Lowest level of a polyomino of 19 squares with free and hard walls

· · A · · ·
· B C · · ·
· D E F G ·
H I J K L M
N O P · Q R
· · S · · ·

In the union of these 19 unit squares, a particle has the energy ∫|∇ψ|² + ∮αψ², so that ∂ψ/∂n + αψ = 0 on the boundary. Here α = ∞ (hard, ψ = 0) along the right of PS and the top of FG; and α = 0 (free, or Neumann) on every other wall. Bound the lowest eigenvalue λ, in the continuum. Where is the coarse lower bound's slack?

Bounds are rounded outwards (lower ones down, upper ones up). Gaps come from the printed bounds.

Along a straight run of squares, the energy per unit probability is at least the lowest level of an interval with the same length and end coefficients.

direction | runs | length | α at the ends | level ≥
along x | A | 1 | 0, 0 | 0
along x | BC, QR | 2 | 0, 0 | 0
along x | DEFG | 4 | 0, 0 | 0
along x | HIJKLM | 6 | 0, 0 | 0
along x | NOP | 3 | 0, ∞ | 0.274
along x | S | 1 | 0, ∞ | 2.467
along y | ACEJPS | 6 | 0, 0 | 0
along y | BDIO | 4 | 0, 0 | 0
along y | FK | 2 | 0, ∞ | 0.616
along y | GLQ | 3 | 0, ∞ | 0.274
along y | HN, MR | 2 | 0, 0 | 0

No square's two runs are cheaper than A's, so slicing gives only λ ≥ 0.

From above, try a piecewise bilinear ψ with these corner values:

 ·  ·  7  7  ·  ·  ·
 ·  7  6  6  ·  ·  ·
 ·  7  6  0  0  0  ·
 8  7  5  5  6 11 17
 8  7  5  0 12 16 18
 8  7  3  0 17 18 19
 ·  ·  1  0  ·  ·  ·

Summed over A to S, ∫|∇ψ|² = (6 + 6 + 144 + 16 + 114 + 184 + 496 + 6 + 24 + 100 + 376 + 304 + 166 + 6 + 64 + 106 + 120 + 28 + 34)/6 = 1150/3 and ∫ψ² = (1524 + 1524 + 792 + 1414 + 624 + 364 + 892 + 2028 + 1308 + 550 + 1348 + 4708 + 8728 + 2028 + 1120 + 196 + 8988 + 11356 + 52)/36 = 12386/9. So λ ≤ 1725/6193 ≤ 0.2786.

Hersch's method gives each shared edge its own number p, and adds p∫ψ² over that edge to the energy on one side and −p∫ψ² on the other, which changes nothing in total. Each square then separates into intervals with these Robin coefficients at their ends (α at walls), and λ is at least the lowest square's level. The table gives each interval's two coefficients and its ground state, with rounded constants and coordinates measured within the square, and adds up the exact levels, each rounded down.

square | x ends: ground state | y ends: ground state | level ≥
A | (0, 0): 1 | (0.16, 0): cos(0.390(1−y)) | 0.151
B | (0, 0.03): cos(0.172x) | (0.13, 0): cos(0.353(1−y)) | 0.029 + 0.124 = 0.153
C | (−0.03, 0): cosh(0.174(1−x)) | (0.43, −0.16): cos(0.429y − 0.79) | −0.031 + 0.184 = 0.153
D | (0, 0.15): cos(0.378x) | (0.17, −0.13): cos(0.133y − 0.91) | 0.142 + 0.017 = 0.159
E | (−0.15, 1.15): cos(0.784x + 0.19) | (0.05, −0.43): cosh(0.677y + 0.074) | 0.613 − 0.458 = 0.155
F | (−1.15, −0.02): cosh(1.33(1−x) − 0.015) | (−0.26, ∞): sin(1.39(1−y)) | −1.767 + 1.918 = 0.151
G | (0.02, 0): cos(0.141(1−x)) | (−0.95, ∞): sin(0.385(1−y)) | 0.019 + 0.148 = 0.167
H | (0, 0.11): cos(0.326x) | (0.05, 0): cos(0.222(1−y)) | 0.106 + 0.049 = 0.155
I | (−0.11, 0.37): cos(0.449x + 0.24) | (0.15, −0.17): cosh(0.214y + 0.87) | 0.201 − 0.046 = 0.155
J | (−0.37, 0): cosh(0.648(1−x)) | (0.83, −0.05): cos(0.762y − 0.83) | −0.421 + 0.581 = 0.160
K | (0, −0.08): cosh(0.287x) | (0, 0.26): cos(0.489y) | −0.083 + 0.238 = 0.155
L | (0.08, −0.3): cosh(0.513x + 0.16) | (−0.22, 0.95): cos(0.646y + 0.33) | −0.263 + 0.416 = 0.153
M | (0.3, 0): cos(0.522(1−x)) | (−0.11, 0): cosh(0.338(1−y)) | 0.272 − 0.115 = 0.157
N | (0, 0.22): cos(0.453x) | (0, −0.05): cosh(0.225y) | 0.204 − 0.051 = 0.153
O | (−0.22, 0.77): cos(0.566x + 0.37) | (0, −0.15): cosh(0.397y) | 0.320 − 0.158 = 0.162
P | (−0.77, ∞): sin(0.812(1−x)) | (1.38, −0.83): sinh(0.711y + 0.57) | 0.659 − 0.506 = 0.153
Q | (0, −0.05): cosh(0.225x) | (0, 0.22): cos(0.453y) | −0.051 + 0.204 = 0.153
R | (0.05, 0): cos(0.222(1−x)) | (0, 0.11): cos(0.326y) | 0.049 + 0.106 = 0.155
S | (0, ∞): cos(πx/2) | (0, −1.38): cosh(1.52y) | 2.467 − 2.308 = 0.159

Hence λ ≥ 0.151, set by A and F. Subdividing tightens this. Each row below uses the optimal p on its grid for the lower bound, and Rayleigh–Ritz with piecewise biquadratic functions for the upper one. Graded parts grow as 1:3:5:… from both ends.

parts per side | numbers p | functions | lower | upper | gap/upper | time
1 | 25 | 93 | 0.155 | 0.240 | 35% | 10 ms
2 equal | 126 | 339 | 0.176 | 0.230 | 23% | 20 ms
4 graded | 556 | 1287 | 0.195 | 0.220 | 11% | 50 ms
8 graded | 2328 | 5007 | 0.2057 | 0.2157 | 4.6% | 0.2 s
16 graded | 9520 | 19743 | 0.2100 | 0.2142 | 2.0% | 1.0 s

With undivided squares, the best p makes all 19 levels equal, and their Lagrange multipliers act as probabilities. On the best trial state the 19 inequalities have a total slack of 0.2142 − 0.155 ≈ 0.059. The shares, uncertified, are:

square | multiplier | trial probability | slack
A | 13.5% | 10.3% | 0.2%
R | 6.3% | 10.0% | 0.3%
Q | 5.9% | 8.5% | 1.9%
B | 10.0% | 8.3% | 0.8%
H | 7.3% | 8.1% | 0.3%
M | 5.4% | 8.1% | 2.5%
N | 6.8% | 7.7% | 0.1%
D | 7.9% | 6.7% | 1.6%
C | 9.7% | 6.5% | 23.8%
I | 5.6% | 5.6% | 1.3%
L | 3.5% | 4.8% | 2.9%
O | 4.3% | 4.4% | 1.9%
E | 5.0% | 3.5% | 16.8%
J | 3.2% | 2.6% | 10.6%
K | 2.9% | 2.3% | 15.8%
G | 0.6% | 0.9% | 1.1%
F | 1.1% | 0.8% | 10.9%
P | 0.9% | 0.8% | 6.8%
S | 0.1% | 0.1% | 0.4%